The one-dimensional soft-Coulomb model of H₃⁺

Two electrons on a continuous line repel by w(r) = 1/√(r² + 0.5625), in atomic units. Fixed nuclei of charges 1, 1 and 1 at x = −2.5, 0 and 2.5 attract each with v(x) = −1/√((x + 2.5)² + 0.5625) − 1/√(x² + 0.5625) − 1/√((x − 2.5)² + 0.5625). E is the lowest singlet, and E′ the lowest triplet. Nuclear repulsion is not included.

Bounds, including those on v and orbital energies, are rounded outwards (lower ones down, upper ones up). Gaps come from the printed numbers.

Cutting the line at ±9 with Neumann conditions can only lower E, and v ≥ −0.351 outside. With one or two electrons out there, their repulsion dropped and the rest bounded as below, the energy is at least −1.749 − 0.351 = −2.100 or −2 × 0.351 = −0.702. So a lower bound for |x| < 9 holds on the whole line, up to −2.100.

At the nuclei, v(0) = −1/√6.8125 − 4/3 − 1/√6.8125 = −2.100 and v(2.5) = −1/√25.5625 − 1/√6.8125 − 4/3 = −1.914. Inside the cuts, orbitals 1 to 4 have energies of at least −1.749, −1.481, −1.222, −0.768. Dropping w gives E ≥ −2 × 1.749 = −3.498.

A preliminary trial state gives E ≤ −2.94. Bazley's inequality w ≥ P[P(w + c)⁻¹P]⁻¹P − c holds for any projection P and shift c > 0. If P keeps the orbital products with energy under the cutoff −2.94 + c, all others stay at or above −2.94, and a finite matrix gives the bound. For the orbitals (1,1) alone, ⟨w⟩ ≈ 0.734 would become 1/0.7400 − 0.7 ≈ 0.651 at c = 0.7. The cutoff −2.24 keeps nine singlets and gives −2.942. The best trial state's main configurations in the first eight orbitals have these uncertified weights.
orbitals | energy | in that matrix's lowest state | in the best trial state
(1,1) | −2 × 1.749 = −3.498 | 0.7089 | 0.7032
(1,3) | −1.749 − 1.222 = −2.971 | 0.1463 | 0.1489
(2,2) | −2 × 1.481 = −2.962 | 0.1436 | 0.1461
(3,3) | −2 × 1.222 = −2.444 | 0.0006 | 0.0007
(2,4) | −1.481 − 0.768 = −2.249 | 0.0006 | 0.0007
all others | – | under 0.0005 | 0.0004

Rayleigh–Ritz with walls at ±9 gives upper bounds, and gaps are relative to w's effect, 0.557.
c | cutoff | Neumann states | lower | upper | gap | time
0.7 | −2.24 | 9 | −2.9414 | −2.9396 | 0.32% | 20 ms
1.5 | −1.44 | 24 | −2.94077 | −2.94011 | 0.12% | 20 ms
3 | 0.06 | 64 | −2.94058 | −2.94041 | 0.031% | 30 ms
10 | 7.06 | 258 | −2.9405229 | −2.9405170 | 0.0011% | 70 ms
So −2.9405229 ≤ E ≤ −2.9405170. Removing one electron leaves H₃²⁺ in [−1.74884, −1.74883], costing 1.1916770 to 1.1916929.

The same method encloses the other state.
state | bound without w (inside the cuts) | main orbitals and weight | lower | upper | minus E
lowest triplet | −3.230 | (1,2), 95% | −2.8917910 | −2.8917864 | [0.0487260, 0.0487365]

Moving the three nuclei gives:
spacings | nuclear repulsion | that plus E | E′ − E
1.5, 1.5 | 2w(1.5) + w(3) = 1.5160 | [−2.11052, −2.11050] | [0.23352, 0.23355]
2, 2 | 2w(2) + w(4) = 1.1820 | [−2.05286, −2.05285] | [0.10821, 0.10823]
2.5, 2.5 | 2w(2.5) + w(5) = 0.964048299 | [−1.9764747, −1.9764687] | [0.0487260, 0.0487365]
3, 3 | 2w(3) + w(6) = 0.8121 | [−1.90521, −1.90520] | [0.02143, 0.02145]
4, 4 | 2w(4) + w(8) = 0.6159 | [−1.80081, −1.80079] | [0.00373, 0.00376]
The total rises at each step outwards.